The best order of 4 unequal ions in a linear harmonic trap

4 classical particles move on the x axis: 2 of kind A (charge q = 1, trap energy 0.5x²), 1 of kind B (charge q = 2, trap energy x²) and 1 of kind C (charge q = 9, trap energy 4.5x²). A pair at distance r adds qq′/r. Find the order in the ground state, and enclose its energy E₀.

Bounds, including the cost of other orders, are rounded outwards (lower ones down, upper ones up), and the closest rival's energy down and its slack up. Percentages come from the printed bounds.

Clusters first. Write each trap energy as kx²/2. The k total 13, so Lagrange's identity bounds the trap energy below by Σ_pairs kk′r²/26, and each pair can be minimized alone.
pair | number | energy | best r | minimum
AA | 1 | (1/26)r² + 1/r | 2.351 | 0.6379
AB | 2 | (1/13)r² + 2/r | 2.351 | 1.2759
AC | 2 | (9/26)r² + 9/r | 2.351 | 5.7414
BC | 1 | (9/13)r² + 18/r | 2.351 | 11.4828
So E₀ ≥ 26.15. The sum of a triple's three such pair energies has the minimum (certified as below) ABA 3.478 (×1), ACA 12.504 (×1), ACB 19.231 (×2). Each pair lies in 2 triples, and dividing the total by 2 gives E₀ ≥ 27.22.

In a fixed order each pair energy is convex in x′ − x, so it lies above its tangent at trial positions, a constant force qq′/r². The particles then decouple. With G the net force on one from the others, minimizing kx²/2 − Gx gives E ≥ E_trial − Σ (kx − G)²/(2k) for that whole order. Take AACB at −2.64, −1.75, 0.01, 2.13. For each later particle, a row gives the distance, the pair energy and the force on that particle.
A₁ | 0.89, 1.1236, 1.262 | 2.65, 3.3962, 1.282 | 4.77, 0.4193, 0.088
A₂ | 1.76, 5.1136, 2.905 | 3.88, 0.5155, 0.133
C₃ | 2.12, 8.4906, 4.005
particle | G | kx | slack
A₁ | −2.632 | −2.64 | 3.2×10⁻⁵
A₂ | −1.776 | −1.75 | 0.00034
C₃ | 0.182 | 0.09 | 0.00047
B₄ | 4.226 | 4.26 | 0.00029
The rows' pair energies sum to 4.9391 + 5.6291 + 8.4906, and the trap adds 9.5534. The minimum for AACB is therefore in [28.6110, 28.6122].

trial for AACB | lower | upper | gap/E₀
equal spacing 1.6 from −3, matched to the equilibrium | 22.5 | 30.3 | 27%
equilibrium rounded to 0.1 | 28.45 | 28.64 | 0.66%
equilibrium rounded to 0.01 | 28.6110 | 28.6122 | 0.0042%
equilibrium rounded to 0.001 | 28.611878 | 28.611893 | 5.2×10⁻⁵%
Measured from the final upper bound, the cluster bounds leave 8.6% and 4.9%.

The closest rival, ABCA, taken at −2.7, −1.6, 0.4, 2.4, has the unbalanced forces 0.072, 0.228, −0.413, 0.013, so it can't go below its energy less its slack, 28.722 − 0.026 = 28.696. Certifying all 6 orders (up to reflection) at their equilibria, in interval arithmetic, took under 0.01 s.
rank | order | spacings | E, at least
1 | AACB | 0.89, 1.77, 2.11 | 28.611890
2 | ABCA | 1.10, 1.96, 2.01 | 28.714
3 | ACAB | 2.01, 1.68, 1.00 | 28.889
4 | AABC | 0.82, 0.92, 1.87 | 29.83
5 | ABAC | 1.05, 0.91, 1.60 | 29.86
6 | BAAC | 0.93, 0.70, 1.58 | 30.14
The first equilibrium's energy is at most 28.611891. So 28.611890 ≤ E₀ ≤ 28.611891, and the ground state is AACB. Any inequivalent order costs at least 0.10 more, about 0.35% of E₀.